A quantum dot of ten unit cubes in two layers

Layer 1:
A · · ·
B C D E
F G H I

Layer 2:
· · · ·
J · · ·
· · · ·

Layers are stacked along z, with x to the right and y up the page. Bound the lowest eigenvalue λ of the continuum −∇² in the union of A to J, with ψ = 0 on its surface. Then bound the probabilities of some well-occupied cubes.

Bounds, including those on probabilities, are rounded outwards (lower ones down, upper ones up). Gaps and the probabilities' ranges come from the printed bounds.

Enlarging the dot lowers λ, so the enclosing 4×3×2 box gives λ ≥ π²(1/16 + 1/9 + 1/4) ≥ 4.180. The ball of the same volume 10, with a radius just under 1.3366, lies lower too (Faber–Krahn), so λ ≥ π²/1.3366² ≥ 5.524. Along a wall-to-wall chord of length ℓ, the kinetic energy is at least π²/ℓ² per unit probability. Summed over the axis-parallel chords through a point, 1/ℓ² is 1/16 + 1/9 + 1/4 = 61/144 in B; 1/16 + 1/9 + 1 = 169/144 in F; 1/16 + 1/4 + 1 = 21/16 in C, D, E, G, H and I; 1/9 + 1 + 1 = 19/9 in A; 1/4 + 1 + 1 = 9/4 in J. So λ ≥ 61π²/144 ≥ 4.180.

A plane section, which costs at least its own lowest level (certified separately), can replace two of the chords. Each cube then pays for its section and for the chord normal to it.

normal | sections and their lower bounds | a cheapest cube | λ ≥
x | ABFJ 8.10; CG, DH, EI 12.33 | B: 8.10 + π²/16 | 8.71
y | BCDEJ 9.31; FGHI 10.48; A 19.73 | B: 9.31 + π²/9 | 10.40
z | ABCDEFGHI 3.04; J 19.73 | B: 3.04 + π²/4 | 5.50

The inscribed 4×2×1 box BCDEFGHI gives λ ≤ 21π²/16 ≤ 12.96. A better trial state mixes the normalized ground states of three boxes, each extended by zero: u₁ on BCDEFGHI (4×2×1, level 12.96), u₂ on ABF (1×3×1, level 20.84) and u₃ on BJ (1×1×2, level 22.21). Where they overlap, (∫uᵢuⱼ, ∫∇uᵢ·∇uⱼ) is (0.194, 2.26) for u₁u₂; (0.0864, 0.481) for u₁u₃; (0.429, 5.78) for u₂u₃. These are rounded to the safe side, and ψ = 50u₁ + 2u₂ + 3u₃ has ∫ψ² ≥ 2582.868 and ∫|∇ψ|² ≤ 33348.91, so λ ≤ 12.92.

Hersch's method gives each shared face its own number p, and adds p∫ψ² over that face to the energy on one side and −p∫ψ² on the other, which changes nothing in total. Each cube then separates into intervals with these Robin coefficients at their ends (∞ at walls), and λ is at least the lowest cube's level. The table gives each interval's two coefficients and its ground state, with rounded constants and coordinates measured within the cube, and adds up the exact levels, each rounded down.

cube | x ends: ground state | y | z | level ≥
A | (∞, ∞): sin(πx) | (−2.7, ∞): sinh(2.67(1−y)) | (∞, ∞): sin(πz) | 9.86 − 7.16 + 9.86 = 12.56
B | (∞, 0.8): sin(1.96x) | (1, 2.7): sin(1.60(1−y) + 0.53) | (∞, 2.7): sin(2.41z) | 3.83 + 2.54 + 5.81 = 12.18
C | (−0.8, 0.6): cosh(0.852(1−x) + 0.88) | (0.3, ∞): sin(1.74(1−y)) | (∞, ∞): sin(πz) | −0.73 + 3.03 + 9.86 = 12.16
D | (−0.6, 1): sinh(0.420(1−x) + 0.45) | (0, ∞): cos(πy/2) | (∞, ∞): sin(πz) | −0.18 + 2.46 + 9.86 = 12.14
E | (−1, ∞): (1−x) | (0, ∞): cos(πy/2) | (∞, ∞): sin(πz) | 2.46 + 9.86 = 12.32
F | (∞, 0): sin(πx/2) | (∞, −1): y | (∞, ∞): sin(πz) | 2.46 + 9.86 = 12.32
G | (0, 0.6): cos(0.705x) | (∞, −0.3): sin(1.35y) | (∞, ∞): sin(πz) | 0.49 + 1.82 + 9.86 = 12.17
H | (−0.6, 1): sinh(0.420(1−x) + 0.45) | (∞, 0): sin(πy/2) | (∞, ∞): sin(πz) | −0.18 + 2.46 + 9.86 = 12.14
I | (−1, ∞): (1−x) | (∞, 0): sin(πy/2) | (∞, ∞): sin(πz) | 2.46 + 9.86 = 12.32
J | (∞, ∞): sin(πx) | (∞, ∞): sin(πy) | (−2.7, ∞): sinh(2.67(1−z)) | 9.86 + 9.86 − 7.16 = 12.56

Hence λ ≥ 12.14, set by D and H, which beats the planes' 10.40. Subdividing tightens this. Each row below uses the optimal p on its grid for the lower bound, and Rayleigh–Ritz with piecewise triquadratic functions for the upper one. Graded parts grow as 1:3:5 from both ends.

parts per side | numbers p | functions | lower | upper | gap/upper | time
1 | 12 | 25 | 12.22 | 12.91 | 5.3% | 8 ms
2 equal | 168 | 387 | 12.38 | 12.79 | 3.2% | 30 ms
4 equal | 1632 | 4039 | 12.54 | 12.70 | 1.3% | 0.2 s
4 graded | 1632 | 4039 | 12.59 | 12.70 | 0.87% | 0.3 s
6 graded | 5832 | 14795 | 12.633 | 12.681 | 0.38% | 1.4 s

Add a potential ±v where the ground state has probability P. As a trial state it gives λ(±v) ≤ λ ± vP, so with λ ≤ 12.681, Hersch's lower bounds on λ(+v) and λ(−v) confine P.

place | v | λ(+v) ≥ | λ(−v) ≥ | proved range of P | best trial state
C | 2 | 12.992 | 12.053 | 15.5% to 31.4% | 23.0%
G | 2 | 12.922 | 12.128 | 12.0% to 27.7% | 20.0%
B | 1 | 12.754 | 12.345 | 7.3% to 33.6% | 16.7%